Ground state of 15 particles with the inverse-cube repulsion 1/r³ in a hard-walled disc

15 identical classical particles are confined to the disc ρ ≤ 1 in 2 dimensions. Each of the 105 pairs adds v = 1/r³, with r the straight-line distance. Enclose the lowest energy E₀ over all configurations.

Bounds, including the cost of any other n, are rounded outwards (lower ones down, upper ones up). Gaps come from the printed bounds.

The tangent in r² at r = 1.46 gives v ≥ 0.8033 − 0.22612r² (rounded outwards). All points lie in a ball of squared radius 1, so Σ_pairs r² ≤ 225, and E₀ ≥ 33. A regular 15-gon at ρ = 1 has the distances 0.416, 0.813, 1.176, 1.486, 1.732, 1.902, 1.989. Unrounded, they give v = 13.91, 1.858, 0.6155, 0.3046, 0.1925, 0.1453, 0.1271, so E₀ ≤ 257.3.

The best of 600 numerical descents (one mirror line), with its particles grouped by ρ, and with distances and energies from the unrounded positions:
particles | ρ | azimuths φ (°) | nearest r | Σv within
4 | 0.424 | 33 123 213 303 | 0.58 to 0.6 | 21.83
11 | 1 | 0 33 66 98 131 164 196 230 262 294 328 | 0.56 to 0.57 | 76.67
Pairs between rows add 68.28. The total, verified and rounded up, gives E₀ ≤ 166.78.

Let K(x, x′) = Σ_m K_m(ρ, ρ′) cos m(φ − φ′). If each K_m is a positive semidefinite form in a few functions of ρ, then Σ_ij K, with i = j included, is a sum of squares. Subtracting it and sharing the one-body terms among the pairs gives E₀ ≥ 105 min [v − 2K(x, x′) + W(x) + W(x′)] with W = −K(x, x)/14. With functions adapted to the trial configuration above, a semidefinite program picks K at sampled positions, and the minimum is then bounded rigorously on small cells that cover all positions. Its dual, the relaxed optimum, is a pair distribution that no configuration need have. The table gives its (uncertified) particle count and mean ρ in zones cut midway between the rows above. Gaps are relative to 15a|v′(a)| = 260, with a = 0.557 the median nearest distance.
functions for m = 0, 1, … | relaxed optimum | lower bound | gap | seconds
3 1 1 1 | 0.64 at 0.08, 14.36 at 1 | 88.0 | 30% | 6.4
4 2 2 1 1 1 | 2.06 at 0.33, 12.94 at 1 | 135.2 | 12% | 7.4
5 3 3 3 2 2 1 1 1 | 3.43 at 0.4, 11.57 at 1 | 164.29 | 0.96% | 9.2
7 5 5 4 4 3 3 2 2 2 1 1 1 | 3.76 at 0.41, 11.24 at 1 | 166.34 | 0.17% | 13
9 7 7 6 6 5 5 4 4 4 3 3 2 2 2 1 1 1 1 | 3.8 at 0.42, 11.2 at 1 | 166.48 | 0.12% | 16

A harmonic costs nothing on a thin ring where its own sum vanishes. On the trial's largest row, the unrounded angles give Σ_ij cos m(φ − φ′) = 4×10⁻⁶, 3×10⁻⁸, 0.0002, 0.01, 2×10⁻⁷, 8×10⁻⁷, 0.04, 0.001, 5×10⁻⁷, 0.0004, 120.79, 0.0005, 2×10⁻⁶, 0.01 for m = 1 to 14. Of the best kernel's gap of 0.30 (with shares from unrounded values), 39% is the trial's Σ_ij K, led by m = 4 (16%), m = 0 (15%) and m = 7 (5%). Passing from sampled positions to whole cells loses 26%, and the rest is pairs above the minimum.

The number n of particles with ρ < 0.71875 is 4 in the trial and 3.8 in the best kernel's relaxed optimum. Once n is fixed, pairs with two, one or no particles there can have separate minima. For n = 4 a new kernel gives 6 × 1.657938 + 44 × 1.701058 + 55 × 1.487933 ≥ 166.63. One more kernel is made for n = 0 to 3 together and one for n = 5 to 15 together (43 s in all), and each n takes the best bound from any kernel, the earlier ones included:
n | E, at least
0 to 1 | 184.21
2 | 177.79
3 | 168.73
4 | 166.63
5 | 175.47
6 | 185.81
7 to 15 | 195.19
Every ground state thus has n = 4, and any other n costs at least 1.9 more. In all, 166.63 ≤ E₀ ≤ 166.78, a gap of 0.058% against the tangent's 51%.